Foreseeing from small pieces where a 2-RDM bound needs help: 6 electrons in 6 orbitals of the singlet [B]N

The singlet BH₂N (SMILES [B]N). It lies in the yz plane. Bond lengths in Å: B–N 1.34. We keep 6 electrons in 6 localized RHF/cc-pVDZ orbitals, and freeze the other 8. Filled in the mean field: 1 = σ(B–N), 2 = πx(B–N), 3 = sp(B). Empty: 4 = py(B), 5 = πx*(B–N), 6 = σ*(B–N).

H = Σ h_pq E_pq + ½ Σ (pq|rs)(E_pq E_rs − δ_qr E_ps), where E_pq = a_p†a_q + b_p†b_q, and a and b annihilate up and down electrons. Our bounds are for this finite model, defined by these rounded integrals, with h_pq = h_qp, (pq|rs) = (qp|rs) = (rs|pq) and all others zero. All energies are in millihartree.
h11 = −3522, h22 = −2700, h33 = −2078, h44 = −2121, h55 = −2145, h66 = −2044, h13 = −67, h16 = 197, h25 = 139, h36 = −156
(11|11) = 812, (11|22) = 583, (11|33) = 345, (11|44) = 428, (11|55) = 458, (11|66) = 628, (22|22) = 576, (22|33) = 281, (22|44) = 335, (22|55) = 397, (22|66) = 480, (33|33) = 491, (33|44) = 441, (33|55) = 420, (33|66) = 393, (44|44) = 484, (44|55) = 422, (44|66) = 437, (55|55) = 462, (55|66) = 451, (66|66) = 557
(12|12) = 72, (13|13) = 5, (14|14) = 17, (15|15) = 16, (16|16) = 128, (23|23) = 8, (24|24) = 5, (25|25) = 80, (26|26) = 24, (34|34) = 81, (35|35) = 71, (36|36) = 39, (45|45) = 22, (46|46) = 34, (56|56) = 35
(11|13) = −12, (11|16) = −107, (11|25) = −65, (11|36) = 64, (22|13) = −8, (22|16) = −102, (22|25) = −106, (22|36) = 48, (33|16) = 53, (33|25) = 58, (33|36) = −42, (44|13) = 10, (44|16) = 49, (44|25) = 40, (44|36) = 7, (55|13) = 6, (55|16) = 17, (55|25) = 21, (55|36) = 12, (66|13) = −5, (66|16) = −47, (66|25) = −25, (66|36) = 29
(12|15) = −4, (12|23) = 5, (12|26) = −14, (12|35) = 25, (12|56) = 38, (13|16) = 18, (13|25) = 11, (13|36) = 7, (14|34) = 20, (14|46) = 21, (15|23) = 8, (15|26) = 18, (15|35) = 13, (15|56) = 9, (16|25) = 77, (16|36) = −16, (23|26) = 8, (23|35) = 23, (23|56) = 9, (24|45) = 8, (25|36) = −12, (26|35) = 12, (26|56) = 3, (34|46) = 28, (35|56) = 25

We want to raise a lower bound on the energy E of the lowest singlet. In a large molecule, trying every condition would be too slow. Can small pieces of it, as in the method of increments, tell us which to add? The variational 2-RDM (two-electron reduced density matrix) lower bound, or bootstrap, is a semidefinite program. Its unknowns are the one- and two-body moments (expectation values), and it minimizes ⟨H⟩ under conditions that the true state meets. The moments that it finds, the minimizer, need not be those of any state. They can be taken real, and averaged over spin rotations and the changes of orbitals' signs that leave H unchanged. We start with the sum rules ⟨N⟩ = 6, ⟨E_pq N⟩ = 6⟨E_pq⟩ and ⟨S²⟩ = 0, and with ⟨O†O⟩ ≥ 0 for every O that removes two electrons (the P condition), adds two (Q) or moves one (G). At each step we try several further conditions, and keep the cheapest that gains at least three quarters as much as the best.

For orbital 1, say, α1 = a1†a1, β1 = b1†b1, α1′ = 1 − α1, n1 = E11, m1 = 2 − n1, S1 is its spin, and z1, s1 and d1 project on zero, single and double occupation. A configuration lists the number of electrons in each orbital. The upper bound comes from a truncated configuration-interaction (CI) trial state, here multireference CISD (up to two electrons moved from 222000 or 220200), at −10101.513. Its main configurations, with their weights rounded down, are 222000 94.4%, 220200 2.7%, 220020 0.97%, 202020 0.52%, 112011 0.49%, 212010 0.21%. We build several such states with the help of full CI, which is affordable here, and pick one with a small error. Full CI also guides the search, by showing how much is left to gain. Numbers are computed in floating point unless they are called proved. Proved bounds are rounded outwards. Unproved energies and gains can be off by 1 in their last digit, as we round them so that they add up. Working uses the printed numbers, an expectation value given without working uses the unrounded moments, and a 0 may be a small number rounded.

We group each empty orbital with the filled one with which it has the largest exchange integral (pq|pq), which gives {1,6}, {2,5} and {3,4}. A piece is a few of these groups, with the other orbitals frozen at their mean-field occupations. P, Q and G are exact for two electrons or two holes, so the error starts with pairs of groups. We compare them with the lowest singlet of each such piece that has two to four empty orbitals.
piece | filled orbitals | largest integral that excites both | gap
{1,2,5,6} | σ(B–N) and πx(B–N) | (16|25) = 77 | 0.275
{1,3,4,6} | σ(B–N) and sp(B) | (14|34) = 20 | 0.654
{2,3,4,5} | πx(B–N) and sp(B) | none | 0.847
If these errors simply added, the whole bound's would be 1.776.

Step 1. P, Q and G give −10107.818, which leaves a gap of 6.305. We show a few of the moments, rounded, in units of 10⁻⁴. We mostly pick ones that differ a lot from the trial state's, or that a test below depends on.
moment | meaning | trial state | minimizer
d4 | py(B) doubly occupied | 288 | 340
z1 | σ(B–N) empty | 23 | 43
m2m3 | holes in πx(B–N) times holes in sp(B) | 31 | 411
n4n5 | electrons in py(B) times electrons in πx*(B–N) | 18 | 311
S1·S5 | spin correlation of σ(B–N) and πx*(B–N) | 10 | 28
S2·S4 | spin correlation of πx(B–N) and py(B) | 0 | −40
E61² | a pair from σ(B–N) to σ*(B–N) | −932 | −1184
Against the trial state, the minimizer changes the terms of H that move no electrons by +9.99. Among the others, it saves most on moving a pair from σ(B–N) to σ*(B–N) (−3.24), then two electrons from σ(B–N) and πx(B–N) to πx*(B–N) and σ*(B–N) (−3.12), then a pair from πx(B–N) to πx*(B–N) (−2.36).
With K = n4 + n5 + n6 electrons excited, ⟨K(K − 1)⟩/⟨K⟩ would be 1 for double excitations alone. It is 1.02 in the trial state and 1.79 in the minimizer, whose excitations come in larger bunches.

To find the numbered tests, we scan thousands of simple inequalities at the minimizer, and pick a few that it breaks, favouring short ones with a large estimated gain.

(1) The spin of πx*(B–N) can couple to σ(B–N) only while that holds one electron, and S1·S5 is −¾ in a singlet and ¼ in a triplet. So S1·S5 ≤ ¼ s1.
⟨¼ s1 − S1·S5⟩ = ¼(58) − 28 = −13.5, which is impossible. The trial state gives 3.1.

(2) W = S2·S4 − S4·S6 vanishes unless py(B) has an unpaired electron. If only orbital 2 has one too, W ≥ −¾, and if only 6 has, W ≥ −¼. If both have, W is 0 in the quartet and ±½√3 in the doublets. So, rounding down, W ≥ −⅞ s4.
⟨⅞ s4 + S2·S4 − S4·S6⟩ = ⅞(41) + (−40) − 20 ≈ −24.1, which is impossible. The trial state gives 0.

Erdahl's T1 condition is ⟨O†O + OO†⟩ ≥ 0 for any sum O of products of three annihilators. The three-body terms cancel. T2 is like T1, but for products of a creator followed by two annihilators. Braces limit O to some orbitals. Doublet or quartet limits O to that spin. We can ask that a few orbitals have a positive reduced density matrix, with only the electron numbers and spins that the other orbitals can complete. Its higher moments are new unknowns, shared with any other condition on those orbitals.
A condition's cost is its number of Lagrange multipliers: one for an equation or inequality, and r(r + 1)/2 for each spin block with r rows, which makes 2034 for P, Q and G. Its gain is the rise in the bound when we add it and solve again. Its gain in its piece is defined in the same way, for the piece made of its own orbitals, with the conditions kept so far that lie there.
condition | cost | gain in its piece | gain
T1 on {1,2,5,6} | 220 | 0.165 | 0.465
T1 on {2,3,4,5} | 220 | 0.841 | 1.300
quartet T2 on {1,2,5,6} | 300 | 0.165 | 0.851
quartet T2 on {1,3,4,6} | 300 | 0.645 | 0.575
density matrix of {1,3,4,6} | 860 | 0.654 | 1.603
density matrix of {2,3,4,5} | 860 | 0.847 | 1.609
We keep T1 on {2,3,4,5}, and the gap falls to 5.005.

Step 2.
moment | meaning | trial state | minimizer
m1n4 | holes in σ(B–N) times electrons in py(B) | 10 | 153
m3n6 | holes in sp(B) times electrons in σ*(B–N) | 39 | 182
n4n6 | electrons in py(B) times electrons in σ*(B–N) | 7 | 161
S4·S6 | spin correlation of py(B) and σ*(B–N) | 0 | 14
E51E62 | electrons from σ(B–N) to πx*(B–N) and from πx(B–N) to σ*(B–N) | 311 | 114
⟨K(K − 1)⟩/⟨K⟩ is 1.48, against 1.02 in the trial state.

The negative eigenvalues of the whole T1 matrix, over spin orbitals, add up to −833 in those units, with most weight on products of the orbitals 345 (9%), 236 (7%), 256 (7%) and 126 (7%). Those of T2 add up to −3916, led by 6†34 (4%), 3†16 (3%), 4†26 (3%) and 6†45 (3%).

(3) This tests the amplitude for moving two electrons from σ(B–N) and πx*(B–N) to πx(B–N) and σ*(B–N) with the T1 operators u = a1a2a6, v = a2a3a6 and w = a1a3a5, writing (u,v) for ⟨u†v + vu†⟩.
(u,u) = ⟨α1α2α6 + α1′α2′α6′⟩ = ⟨½ n6 + ¼ m1m2 − ¼ m1n6 − ¼ m2n6 + ⅓ S1·S2 + ⅓ S1·S6 + ⅓ S2·S6⟩ = ½(161) + ¼(112) − ¼(217) − ¼(141) + ⅓(−23) + ⅓(−37) + ⅓(7) ≈ 1.3
(v,v) = ⟨α2α3α6 + α2′α3′α6′⟩ = ⟨½ n6 + ¼ m2m3 − ¼ m2n6 − ¼ m3n6 + ⅓ S2·S3 + ⅓ S2·S6 + ⅓ S3·S6⟩ = ½(161) + ¼(151) − ¼(141) − ¼(182) + ⅓(1) + ⅓(7) + ⅓(−5) = 38.5
(w,w) = ⟨α1α3α5 + α1′α3′α5′⟩ = ⟨½ n5 + ¼ m1m3 − ¼ m1n5 − ¼ m3n5 + ⅓ S1·S3 + ⅓ S1·S5 + ⅓ S3·S5⟩ = ½(489) + ¼(143) − ¼(95) − ¼(596) + ⅓(−7) + ⅓(22) + ⅓(0) = 112.5
(u,v) = ⟨a3†a1α2′ − a3†a1α6⟩ = ⟨⅙ E31m2 − ⅙ E31n6 + ⅙ E32E21 + ⅙ E61E36⟩ = ⅙(−19) − ⅙(37) + ⅙(17) + ⅙(−61) ≈ −16.7
(u,w) = ⟨a2†a6†a5a3⟩ = ⟨⅙ E23E65 − ⅙ E63E25⟩ = ⅙(−32) − ⅙(−65) = 5.5
(v,w) = ⟨a2†a6†a5a1⟩ = ⟨⅙ E21E65 − ⅙ E61E25⟩ = ⅙(−177) − ⅙(218) ≈ −66
For O = 2u + 2v + w, (O,O) = 4(1.3) + 4(38.5) + 112.5 + 8(−16.7) + 4(5.5) + 4(−66) ≈ −104, which is impossible. The trial state gives 30.

(4) The spin of σ*(B–N) can couple to py(B) only while that holds one electron. So S4·S6 ≤ ¼ s4.
⟨¼ s4 − S4·S6⟩ = ¼(21) − 14 = −8.75, which is impossible. The trial state gives 0.

T2′ extends T2 by letting each of its two squares add its own single annihilators, on any of the same orbitals, to O.
condition | cost | gain in its piece | gain
T1 on {1,2,5,6} | 220 | 0.165 | 0.074
quartet T2 on {1,2,5,6} | 300 | 0.165 | 0.520
quartet T2 on {1,3,4,6} | 300 | 0.645 | 0.695
density matrix of {2,3,4,5} | 860 | 0.005 | 0.309
T2′ on {1,3,4,6} | 2928 | 0.654 | 0.987
T2′ on {2,3,4,5} | 2928 | 0.005 | 0.047
We keep T2′ on {1,3,4,6}, and the gap falls to 4.018.

Step 3.
moment | meaning | trial state | minimizer
m1n6 | holes in σ(B–N) times electrons in σ*(B–N) | 144 | 189
m2m3 | holes in πx(B–N) times holes in sp(B) | 31 | 151
m2n6 | holes in πx(B–N) times electrons in σ*(B–N) | 69 | 142
m3n6 | holes in sp(B) times electrons in σ*(B–N) | 39 | 168
E61E52 | electrons from σ(B–N) to σ*(B–N) and from πx(B–N) to πx*(B–N) | −1344 | −1464
⟨K(K − 1)⟩/⟨K⟩ is 1.37, against 1.02 in the trial state.

(5) This tests the amplitude for moving an electron from σ(B–N) to sp(B) with the T1 operators u = a1a2a6 and v = a2a3a6.
(u,u) = ⟨α1α2α6 + α1′α2′α6′⟩ = ⟨½ n6 + ¼ m1m2 − ¼ m1n6 − ¼ m2n6 + ⅓ S1·S2 + ⅓ S1·S6 + ⅓ S2·S6⟩ = ½(164) + ¼(79) − ¼(189) − ¼(142) + ⅓(−22) + ⅓(−39) + ⅓(8) ≈ 1.3
(v,v) = ⟨α2α3α6 + α2′α3′α6′⟩ = ⟨½ n6 + ¼ m2m3 − ¼ m2n6 − ¼ m3n6 + ⅓ S2·S3 + ⅓ S2·S6 + ⅓ S3·S6⟩ = ½(164) + ¼(151) − ¼(142) − ¼(168) + ⅓(−4) + ⅓(8) + ⅓(−9) ≈ 41
(u,v) = ⟨a3†a1α2′ − a3†a1α6⟩ = ⟨⅙ E31m2 − ⅙ E31n6 + ⅙ E32E21 + ⅙ E61E36⟩ = ⅙(−18) − ⅙(68) + ⅙(7) + ⅙(−68) = −24.5
For O = 3u + v, (O,O) = 9(1.3) + 41 + 6(−24.5) ≈ −94, which is impossible. The trial state gives 41.

condition | cost | gain in its piece | gain
T1 on {1,3,4,6} | 220 | 0.000 | 0.000
quartet T2 on {1,2,5,6} | 300 | 0.165 | 0.545
quartet T2 on {1,3,4,6} | 300 | 0.000 | 0.000
quartet T2 on {2,3,4,5} | 300 | 0.000 | 0.098
density matrix of {1,2,5,6} | 860 | 0.275 | 1.280
The last addition has cut the gain of quartet T2 on {1,3,4,6} from 0.695 to 0.000. We keep the density matrix of {1,2,5,6}, and the gap falls to 2.738.

Step 4.
moment | meaning | trial state | minimizer
d4 | py(B) doubly occupied | 288 | 305
m2m3 | holes in πx(B–N) times holes in sp(B) | 31 | 150
m2n4 | holes in πx(B–N) times electrons in py(B) | 18 | 124
S4·S5 | spin correlation of py(B) and πx*(B–N) | 0 | −10
E61E52 | electrons from σ(B–N) to σ*(B–N) and from πx(B–N) to πx*(B–N) | −1344 | −1434
Against the trial state, the minimizer changes the terms of H that move no electrons by +5.97. Among the others, it saves most on moving two electrons from σ(B–N) and πx(B–N) to πx*(B–N) and σ*(B–N) (−1.55), then a pair from πx(B–N) to πx*(B–N) (−1.12), then a pair from σ(B–N) to σ*(B–N) (−0.94).
⟨K(K − 1)⟩/⟨K⟩ is 1.34, against 1.02 in the trial state.

The negative eigenvalues of T1 add up to −296, led by 345 (16%), 126 (10%), 234 (8%) and 136 (5%). Those of T2 add up to −1347, led by 3†35 (5%), 3†23 (5%), 3†25 (4%) and 5†34 (4%).

(6) An odd number of electrons in πx*(B–N) leaves a net spin. With Y = n5 − 1 and T = 2 S4 + S5, Y + 2Tz is odd, so its square is at least 1, and averaging over rotations gives 3Y² + 4T² ≥ 3.
⟨Y²⟩ = ⟨1 − n5 + 2 d5⟩ = 10000 − 452 + 2(178) = 9904
⟨T²⟩ = ⟨3 s4 + ¾ s5 + 4 S4·S5⟩ = 3(3) + ¾(95) + 4(−10) ≈ 40
⟨3Y² + 4T² − 3⟩ = 3(9904) + 4(40) − 30000 = −128, which is impossible. The trial state gives 0.

condition | cost | gain in its piece | gain
T1 on {1,3,4,6} | 220 | 0.000 | 0.000
quartet T2 on {1,2,5,6} | 300 | 0.000 | 0.000
quartet T2 on {2,3,4,5} | 300 | 0.000 | 0.084
density matrix of {1,3,4,6} | 860 | 0.000 | 0.533
T2′ on {1,2,5,6} | 2928 | 0.000 | 0.000
T2′ on {2,3,4,5} | 2928 | 0.005 | 0.244
We keep the density matrix of {1,3,4,6}, and the gap falls to 2.205.

Step 5.
moment | meaning | trial state | minimizer
m2m3 | holes in πx(B–N) times holes in sp(B) | 31 | 128
m2n4 | holes in πx(B–N) times electrons in py(B) | 18 | 107
m3n4 | holes in sp(B) times electrons in py(B) | 1149 | 1217
E53² | a pair from sp(B) to πx*(B–N) | −1921 | −2000
E61E52 | electrons from σ(B–N) to σ*(B–N) and from πx(B–N) to πx*(B–N) | −1344 | −1428
⟨K(K − 1)⟩/⟨K⟩ is 1.23, against 1.02 in the trial state.

(7) This tests the amplitude for moving a pair from sp(B) to πx*(B–N) with the T1 operators u = a3b3a4, v = b1a3a4 and w = a4a5b5.
(u,u) = ⟨α3β3α4 + α3′β3′α4′⟩ = ⟨½ n4 + z3 − ½ m3n4⟩ = ½(613) + 408 − ½(1217) = 106
(v,v) = ⟨β1α3α4 + β1′α3′α4′⟩ = ⟨½ n4 + ¼ m1m3 − ¼ m1n4 − ¼ m3n4 − ⅓ S1·S3 − ⅓ S1·S4 + ⅓ S3·S4⟩ = ½(613) + ¼(31) − ¼(28) − ¼(1217) − ⅓(−4) − ⅓(0) + ⅓(0) ≈ 4.3
(w,w) = ⟨α4α5β5 + α4′α5′β5′⟩ = ⟨1 − ½ n4 − n5 + d5 + ½ n4n5⟩ = 10000 − ½(613) − 440 + 174 + ½(97) = 9476
(u,v) = ⟨b3†b1α3′ − b3†b1α4⟩ = ⟨½ m3E31 − ⅓ E31n4 − ⅙ E41E34⟩ = ½(−4) − ⅓(−23) − ⅙(11) ≈ 3.8
(u,w) = ⟨a5†b5†b3a3⟩ = ⟨½ E53²⟩ = ½(−2000) = −1000
(v,w) = ⟨−a5†b5†b1a3⟩ = ⟨−½ E51E53⟩ = −½(−68) = 34
For O = 9u − 7v + w, (O,O) = 81(106) + 49(4.3) + 9476 − 126(3.8) + 18(−1000) − 14(34) ≈ −682, which is impossible. The trial state gives 177.

condition | cost | gain in its piece | gain
T1 on {1,2,5,6} | 220 | 0.000 | 0.000
T1 on {1,3,4,6} | 220 | 0.000 | 0.000
quartet T2 on {2,3,4,5} | 300 | 0.000 | 0.151
T2′ on {1,2,5,6} | 2928 | 0.000 | 0.000
T2′ on {2,3,4,5} | 2928 | 0.005 | 0.321
The last addition has raised the gain of quartet T2 on {2,3,4,5} from 0.084 to 0.151. We keep T2′ on {2,3,4,5}, and the gap falls to 1.884.

Step 6.
moment | meaning | trial state | minimizer
m2m3 | holes in πx(B–N) times holes in sp(B) | 31 | 104
m2n4 | holes in πx(B–N) times electrons in py(B) | 18 | 81
m2n5 | holes in πx(B–N) times electrons in πx*(B–N) | 306 | 379
m3n5 | holes in sp(B) times electrons in πx*(B–N) | 421 | 511
E52² | a pair from πx(B–N) to πx*(B–N) | −1455 | −1600
⟨K(K − 1)⟩/⟨K⟩ is 1.20, against 1.02 in the trial state.

The negative eigenvalues of T1 add up to −169, led by 345 (18%), 126 (11%), 234 (9%) and 156 (6%). Those of T2 add up to −651, led by 3†23 (6%), 3†35 (6%), 3†25 (5%) and 5†34 (4%).

(8) This tests the amplitude for moving two electrons from πx(B–N) and πx*(B–N) to sp(B) and σ*(B–N) with the T1 operators u = a1a3a6, v = a2a3a5 and w = a1a2a5.
(u,u) = ⟨α1α3α6 + α1′α3′α6′⟩ = ⟨½ n6 + ¼ m1m3 − ¼ m1n6 − ¼ m3n6 + ⅓ S1·S3 + ⅓ S1·S6 + ⅓ S3·S6⟩ = 4
(v,v) = ⟨α2α3α5 + α2′α3′α5′⟩ = ⟨½ n5 + ¼ m2m3 − ¼ m2n5 − ¼ m3n5 + ⅓ S2·S3 + ⅓ S2·S5 + ⅓ S3·S5⟩ = 3
(w,w) = ⟨α1α2α5 + α1′α2′α5′⟩ = ⟨½ n5 + ¼ m1m2 − ¼ m1n5 − ¼ m2n5 + ⅓ S1·S2 + ⅓ S1·S5 + ⅓ S2·S5⟩ = 104
(u,v) = ⟨a1†a6†a5a2⟩ = ⟨⅙ E12E65 − ⅙ E62E15⟩ = −3
(u,w) = ⟨a3†a6†a5a2⟩ = ⟨⅙ E32E65 − ⅙ E62E35⟩ = −20
(v,w) = ⟨a3†a1α2′ − a3†a1α5⟩ = ⟨⅙ E31m2 − ⅙ E31n5 + ⅙ E32E21 + ⅙ E51E35⟩ = −2
For O = 5u + 4v + w, (O,O) = 25(4) + 16(3) + 104 + 40(−3) + 10(−20) + 8(−2) = −84, which is impossible. The trial state gives 42.

condition | cost | gain in its piece | gain
T1 on {1,2,5,6} | 220 | 0.000 | 0.000
quartet T2 on {1,3,4,6} | 300 | 0.000 | 0.000
quartet T2 on {2,3,4,5} | 300 | 0.000 | 0.000
density matrix of {2,3,4,5} | 860 | 0.000 | 0.118
T2′ on {1,2,5,6} | 2928 | 0.000 | 0.000
We keep the density matrix of {2,3,4,5}, and the gap falls to 1.766.

At five of the six steps, a condition with the largest gain in its piece also gained most in the whole. But at one of those steps it shared that largest gain with one that did worse in the whole. These six additions cost 8656. Leaving out each addition in turn would lose 0.000, 0.000, 1.064, 0.582, 0.000 and 0.118. So T2′ on {1,3,4,6}, for one, could now be dropped. For comparison, P, Q and G would leave 2.242 with all of T1 at a cost of 2695, or 1.015 with all of T2′ at a cost of 30201.

For the conditions that we kept, the Lagrange multipliers write H as a constant plus terms with nonnegative expectation values (a sum-of-squares certificate, too long to print). Rounding them and the trial state, checking in exact arithmetic and rounding the result outwards proves −10103.280 ≤ E ≤ −10101.512.
Evaluating the certificate in the trial state shows where the remaining gap is, rounded so as to add up: 0.089 in P, 0.236 in Q, 1.012 in G, 0.164 in the density matrix of {1,2,5,6}, 0.162 in the density matrix of {1,3,4,6} and 0.103 in the density matrix of {2,3,4,5}. The other conditions have under 0.001 each. Full CI gives −10102.430, so 0.917 of the gap is the trial state's own error.